Quantum free energy of scalar vibrations on the cubic lattice with axial second neighbours at T = 1/4

The infinite cubic lattice with axial second neighbours has a site at each integer (r₁,r₂,r₃). Bonds join sites that differ by (1,0,0), (0,1,0), (0,0,1) or (2,0,0). Each site has one displacement u, with mass 1. Bonds have energy ½κ(u − u′)², with κ = 1 on every bond. With ħ and Boltzmann's constant 1, bound W, the excess of the quantum over the classical free energy per mode.

Bounds are rounded outwards (lower ones down, upper ones up), and the gaps between them come from the printed numbers.

W is the mean of g = T ln(sinh y/y), y = 2√x, over the eigenvalues x = ω² of D, the matrix of force constants. As a sum of T ln(1 + x/ν²) over Matsubara frequencies ν, g(x) has derivatives of alternating sign. The largest absolute row sum of D is 16, so x ≤ 16.

Summing the squares in a row of Dᵏ gives the diagonal of D²ᵏ.
D²: 8² + 8×1² = 72; D⁴: 72² + 4×16² + 2×15² + 2×14² + 22×2² + 6×1² = 7144; D⁶: 698² + 4×213² + 2×189² + 2×165² + 4×48² + 8×45² + 2×44² + 8×42² + 4×24² + 2×21² + 24×6² + 34×3² + 6×1² = 842334.

For k = 0, 1, …, the moments mₖ = ⟨xᵏ⟩ begin 1, 8, 72, 698, 7144, 76268, 842334, 9566586. The means of (16 − x)xᵏ begin 8, 56, 454, 4024, 38036, 377954.

A Gauss, Radau or Lobatto rule replaces the spectrum by a few weighted nodes with the same moments up to order K, fixing none, one or both ends of x's range as nodes. The others are the roots of a polynomial that is orthogonal under the weight which vanishes at those ends. The rule integrates a Hermite interpolant of g, whose remainder has one sign, so rules with a node at 0 give lower bounds and the others upper bounds.
K = 1: Lobatto gives (1/2) g(0) + (1/2) g(16), so W ≥ 0.653.
   Gauss gives g(8), so W ≤ 0.808.
K = 2: Radau gives (1/9) g(0) + (8/9) g(9), so W ≥ 0.781.
   Radau gives (8/9) g(7) + (1/9) g(16) ≈ 0.652 + 0.145, so W ≤ 0.797.
K = 3: Lobatto gives (31/454) g(0) + 0.875157 g(227/28) + (25/442) g(16) ≈ 0 + 0.713675 + 0.073917, so W ≥ 0.7875.
   Gauss, from the roots of 4x² − 61x + 200, gives 0.4343 g((61 − √521)/8) + 0.5657 g((61 + √521)/8) ≈ 0.2390 + 0.5534, so W ≤ 0.7924.
K = 4: Radau, from the roots of 100x² − 1724x + 6791, gives (199/6791) g(0) + 0.55799 g(6.0913) + 0.412702 g(11.1487) ≈ 0 + 0.36916 + 0.42157, so W ≥ 0.7907.
   Radau, from the roots of 124x² − 1692x + 4807, gives 0.312995 g(4.033) + 0.666011 g(9.6121) + (199/9479) g(16) ≈ 0.15122 + 0.61321 + 0.02744, so W ≤ 0.7919.
K = 5: Lobatto, from the roots of 4807x² − 75780x + 268942, gives 0.02097 g(0) + 0.44509 g(5.3959) + 0.522910 g(10.3686) + 0.01103 g(16) ≈ 0 + 0.268902 + 0.507795 + 0.014415, so W ≥ 0.79111.
   Gauss, from the roots of 199x³ − 4444x² + 28966x − 50662, gives 0.149940 g(2.80340) + 0.5943527 g(7.63671) + 0.2557076 g(11.8916) ≈ 0.05419 + 0.46421 + 0.27314, so W ≤ 0.79154.
K = 6: Radau, from the roots of 25331x³ − 631136x² + 4815530x − 10893737, gives 0.01196 g(0) + 0.24704 g(4.1149) + 0.55964 g(8.4884) + 0.181364 g(12.3122) ≈ 0 + 0.12124 + 0.47168 + 0.19842, so W ≥ 0.79134.
   Radau, from the roots of 15039x³ − 308792x² + 1819890x − 2779901, gives 0.10962 g(2.3717) + 0.5319 g(6.955) + 0.353606 g(11.2058) + 0.004885 g(16) ≈ 0.03453 + 0.38808 + 0.36249 + 0.00638, so W ≤ 0.79148.

Gaps are relative to the last row's midpoint, W ≈ 0.791, and some odd K are skipped.
K | W ≥ | W ≤ | gap/W
6 | 0.79134 | 0.79148 | 0.018%
7 | 0.791383 | 0.791437 | 0.0068%
8 | 0.791410 | 0.791430 | 0.0025%
10 | 0.7914192 | 0.7914221 | 0.00037%
12 | 0.79142052 | 0.79142098 | 5.8×10⁻⁵%
These rules and 16 exact moments took 0.06 s. The Wigner–Kirkwood series begins 4/3 − 8/5 + 11168/2835 − 57152/4725 ≈ −8.423, with growing terms. Over a range of T, K = 8 gives:
T | W ≥ | W ≤
1 | 0.311571 | 0.311572
1/2 | 0.538091 | 0.538092
1/4 | 0.791410 | 0.791430
1/8 | 1.00244 | 1.00265
1/16 | 1.15100 | 1.15153

The derivatives of √x and ln x alternate too, so the K = 12 rules put the zero-point energy per mode at 1.38654 ≤ ⟨ω⟩/2 ≤ 1.38689. For the classical free energy T⟨ln(ω/T)⟩ they give only the upper bound 0.5954, since the lower rule has a node at ω = 0.